Onsager's lower bound for Ts²²⁺

The tennessine ion Ts²²⁺ has 95 electrons and a fixed nucleus, with H = Σᵢ(−½∇ᵢ² − 117/rᵢ) + W (continuum, nonrelativistic, atomic units), where W sums 1/rᵢⱼ over 4465 pairs. Bound its lowest energy E by replacing W with a one-electron potential.

Bounds are rounded outwards (lower ones down, upper ones up). Gaps and percentages come from the printed numbers.

The Hartree–Fock determinant [Xe] 4f¹⁴ 5d¹⁰ 5f¹⁴ 6s² 6p ²P° gives E ≤ −45241. Its repulsion, 15030, is a spherical Hartree energy of 15651 less X = 621 for exchange and self-interaction. Dropping W leaves hydrogenic shells with 2, 8, 18, 32 and 35 electrons, so E ≥ −117²(2/2 + 8/8 + 18/18 + 32/32 + 35/50) ≥ −64339.

Smear each electron into a unit cloud ∝ exp(−|x − xᵢ|²/s²). By Newton's theorem two clouds repel by at most 1/rᵢⱼ, and the 95 clouds minus any screening charge σ have positive Coulomb energy, a square that we drop. If σ is a sum of Gaussians with charges q and radii a,

W ≥ Σᵢu(rᵢ) − D,  u(r) = Σq erf(r/√(a² + s²))/r − 1/(√(2π)s),  D = ΣΣqq′/√(π(a² + a′²)).

The electrons are now independent, so E is at least the sum of the 95 lowest levels of −½∇² − 117/r + u, less D. One Gaussian, with q = 76.3, a = 0.17 and s = 0.043, makes u = 76.3 erf(r/√0.030749)/r − 1/(0.043√(2π)) and D = 76.3²/(0.17√(2π)) ≤ 13661.88. Sturm counts bound the levels from below, per electron: 1s² −6363.97, 2s² −1245.14, 2p⁶ −1240.75, 3s² −349.19, 3p⁶ −341.30, 3d¹⁰ −324.50, 4s² −123.32, 4p⁶ −116.64, 4d¹⁰ −102.16, 4f¹⁴ −76.72, 5s² −68.35, 5p⁶ −65.37, 5d¹⁰ −59.36, 5f¹⁴ −50.25, 6s² −45.84, 6p −44.31, so E ≥ −33658.07 − 13661.88 ≥ −47320.

Mean radii run from 0.013 to 0.98, so let each electron take, at each r, the allowed s that makes u largest. Each row refits the parameters (the first four rows start from the later ones), and its gap is measured from −45241.

Gaussians in σ | total charge | allowed widths | E ≥ | gap | gap/X | seconds
1 | 76.3 | 0.043 | −47320 | 2079 | 3.35 | 0.4
5 | 94.53 | 0.035 | −46502 | 1261 | 2.03 | 0.4
4 | 94.7 | 0.021, 0.07 | −46070 | 829 | 1.33 | 0.5
5 | 94.6 | 0.016, 0.039, 0.11 | −45957 | 716 | 1.15 | 0.5
1 | 74.6 | all | −46961 | 1720 | 2.77 | 0.3
2 | 89.1 | all | −45991 | 750 | 1.21 | 0.4
3 | 93.6 | all | −45862 | 621 | 1.00 | 0.8
4 | 94.5 | all | −45847 | 606 | 0.976 | 1
5 | 94.6 | all | −45845 | 604 | 0.973 | 1

Of the first row's gap, more Gaussians alone remove 39%, free widths alone 17%, and both 71%.

With the single width 0.035, (q, a) = (0.73, 0.034), (4, 0.042), (12.9, 0.072), (33.1, 0.17), (43.8, 0.47) gives D ≤ 14902.37 and, per electron, the lower bounds 1s² −6259.58, 2s² −1177.03, 2p⁶ −1163.10, 3s² −336.72, 3p⁶ −324.63, 3d¹⁰ −297.38, 4s² −115.15, 4p⁶ −108.47, 4d¹⁰ −94.50, 4f¹⁴ −73.53, 5s² −48.80, 5p⁶ −45.71, 5d¹⁰ −39.66, 5f¹⁴ −31.52, 6s² −29.44, 6p −28.17, so E ≥ −31599.17 − 14902.37 ≥ −46502.

The last row's (q, a) = (1.5, 0.012), (5, 0.032), (13.5, 0.077), (32.7, 0.18), (41.9, 0.48) gives D ≤ 15442.15 (the unrounded sum of self-energies near 74.8, 312, 944, 2370, 1459 and cross terms near 248, 293, 307, 148, 913, 1009, 491, 2544, 1313, 3016). At a few radii, with one term for each Gaussian and the smeared electron's self-energy last, adding the terms as rounded:

r | best s | u(r) | screened charge 117 − ru
0.01 | 0.0093 | 97 + 164 + 195 + 205 + 98 − 43 = 716 | 109.8
0.03 | 0.015 | 49 + 128 + 185 + 202 + 98 − 27 = 635 | 98.0
0.1 | 0.033 | 15.0 + 49.9 + 122.7 + 183.2 + 96.9 − 12.1 = 455.6 | 71.4
0.3 | 0.081 | 5.0 + 16.7 + 45.0 + 105.6 + 86.1 − 4.9 = 253.5 | 41.0
1 | 0.32 | 1.50 + 5.00 + 13.50 + 32.70 + 41.30 − 1.25 = 92.75 | 24.3

Its lowest levels, beside those of the bare nucleus:

subshell | electrons | −117²/2n² | level ≥ | running sum
1s | 2 | −6845 | −6140.39 | −12280.78
2s | 2 | −1711 | −1141.12 | −14563.02
2p | 6 | −1711 | −1115.55 | −21256.32
3s | 2 | −761 | −328.10 | −21912.52
3p | 6 | −761 | −314.37 | −23798.74
3d | 10 | −761 | −288.04 | −26679.14
4s | 2 | −428 | −109.02 | −26897.18
4p | 6 | −428 | −102.03 | −27509.36
4d | 10 | −428 | −88.65 | −28395.86
4f | 14 | −428 | −69.66 | −29371.10
5s | 2 | −274 | −41.40 | −29453.90
5p | 6 | −274 | −38.18 | −29682.98
5d | 10 | −274 | −32.17 | −30004.68
5f | 14 | −274 | −24.18 | −30343.20
6s | 2 | −190 | −20.15 | −30383.50
6p | 1 | −190 | −18.76 | −30402.26

So E ≥ −30402.26 − 15442.15 ≥ −45845, and the gap of 604 is 1.3% of the upper bound's size and 4.0% of the repulsion. Deleting each Gaussian in turn, without refitting, costs 77, 397, 1357, 3277 and 1689.

Evaluating each step in the determinant splits the gap (uncertified):

source | first row | last row
smearing | 804 | 263
square: clouds about their spherical mean | 489 | 335
square: that mean minus σ | 696 | 1
the rest: orbital relaxation, mesh and rounding | 90 | 5

The hole energy, u minus the potential of σ, stands in for exchange. Per electron:

orbital | ⟨r⟩ | s there | exchange | hole energy | ratio
1s | 0.013 | 0.010 | −41.5 | −63.0 | 1.5
2s | 0.054 | 0.022 | −17.7 | −30.6 | 1.7
2p | 0.045 | 0.019 | −17.7 | −33.9 | 1.9
3s | 0.13 | 0.039 | −9.50 | −17.1 | 1.8
3p | 0.12 | 0.037 | −9.38 | −18.0 | 1.9
3d | 0.11 | 0.035 | −9.28 | −19.1 | 2.1
4s | 0.27 | 0.072 | −5.25 | −9.65 | 1.8
4p | 0.26 | 0.070 | −5.10 | −9.88 | 1.9
4d | 0.25 | 0.067 | −4.86 | −10.1 | 2.1
4f | 0.23 | 0.062 | −4.54 | −10.3 | 2.3
5s | 0.51 | 0.14 | −2.85 | −5.22 | 1.8
5p | 0.52 | 0.14 | −2.68 | −5.17 | 1.9
5d | 0.54 | 0.15 | −2.39 | −4.98 | 2.1
5f | 0.58 | 0.16 | −1.90 | −4.57 | 2.4
6s | 0.95 | 0.29 | −0.888 | −2.49 | 2.8
6p | 0.98 | 0.31 | −0.892 | −2.40 | 2.7

Summed over the determinant's electrons, hole energies overshoot exchange by 43, 123, 165, 171, 83 and 4.7 in shells n = 1, 2, 3, 4, 5 and 6. The gap is 34 times the 6p orbital's binding energy, 17.7, far too coarse for ionization energies.